Proving the ground-state spin of ions of spin 1/2 and 1 joined by a ligand at 95° as the hopping varies

The cluster has five orbitals and seven electrons, with model parameters in eV:
- ion A: orbital d₁ at ε = −3; U = 5
- ligand L: orbitals x and y at ε = −6; U = 4, J = 1.2
- ion B: orbitals d₁ and d₂ at ε = −6.4; U = 5, J = 0.8
Each atom has Σ εᵢnᵢ + U Σ nᵢ↑nᵢ↓, plus Kanamori's (U − 5J/2)nᵢnⱼ − 2J Sᵢ·Sⱼ + J(c†ᵢ↑c†ᵢ↓cⱼ↓cⱼ↑ + h.c.) for each pair of its orbitals. The hopping −t Σσ (c†ᵢσ cⱼσ + h.c.) has t = 0.74 for A(d₁)–L(x); t = −0.74 for B(d₁)–L(x); t = 0.68 for A(d₁)–L(y) and B(d₁)–L(y).

Let H(λ) be this Hamiltonian with every hopping multiplied by λ. E(S) is the finite model's lowest energy with seven electrons and total spin S. Which spin is lowest at each point of 1.6 ≤ λ ≤ 2.4?

Lower bounds are rounded down, intervals where the spin is proved are rounded inwards, and those that contain a crossing outwards. Percentages come from the printed intervals.

Values on a grid prove nothing in between, but each E is a minimum of functions linear in λ, and so is concave. It therefore lies above the chord through any two lower bounds, between their points, and below the straight line ⟨H(λ)⟩ of any one trial state, whose slope is that state's hopping energy per unit λ. The lower bounds below come from verified Cholesky factorizations (the numbers of multiplets are 40 for S = 1/2 and 10 for S = 3/2; 0.06 s in all), and the lines from the lowest state at each point, rounded upwards.

λ | E(1/2) ≥ | line above E(1/2) | E(3/2) ≥ | line above E(3/2)
1.6 | −26.9079 | −24.3141 − 1.621λ | −26.9647 | −24.2713 − 1.6833λ
2 | −27.5778 | −24.1352 − 1.7212λ | −27.6585 | −24.102 − 1.7782λ
2.25 | −28.0762 | −22.2311 − 2.5977λ | −28.1084 | −24.0164 − 1.8185λ
2.4 | −28.4681 | −22.1646 − 2.6263λ | −28.3827 | −23.9711 − 1.838λ

The lines above E(3/2) from λ = 1.6 and 2 meet at λ ≈ 1.78398, at a height of −27.2743. The rival chord, under E(1/2), is at −27.2160 there and clears both ends too, so S = 3/2 on that whole interval. Between λ = 2.25 and 2.4, the chord under E(1/2) minus the line −24.0164 − 1.8185λ above E(3/2) goes from 0.031825 to −0.0873, which gives S = 3/2 from 2.25 up to 2.2900. Between λ = 2.4 and 2.25, the chord under E(3/2) minus the line −22.1646 − 2.6263λ above E(1/2) goes from 0.08502 to −0.034625, which gives S = 1/2 from 2.4 down to 2.294. The points were chosen one at a time, each near the middle of a long stretch that was still open. Using every interval's chords and the lines from its two ends, they decide this much:

point added | proved | share of the range left open
1.6 and 2.4 | S = 3/2 on (1.6, 1.812); S = 1/2 on (2.301, 2.4) | 61%
2 | S = 3/2 on (1.6, 2.18); S = 1/2 on (2.296, 2.4) | 15%
2.25 | S = 3/2 on (1.6, 2.29); S = 1/2 on (2.2923, 2.4) | 0.29%

The quartet and the doublet cross somewhere in 2.2900 ≤ λ ≤ 2.2923. At λ = 2.25 their lines' slopes are −1.8185 and −2.5977, so raising λ favours the doublet.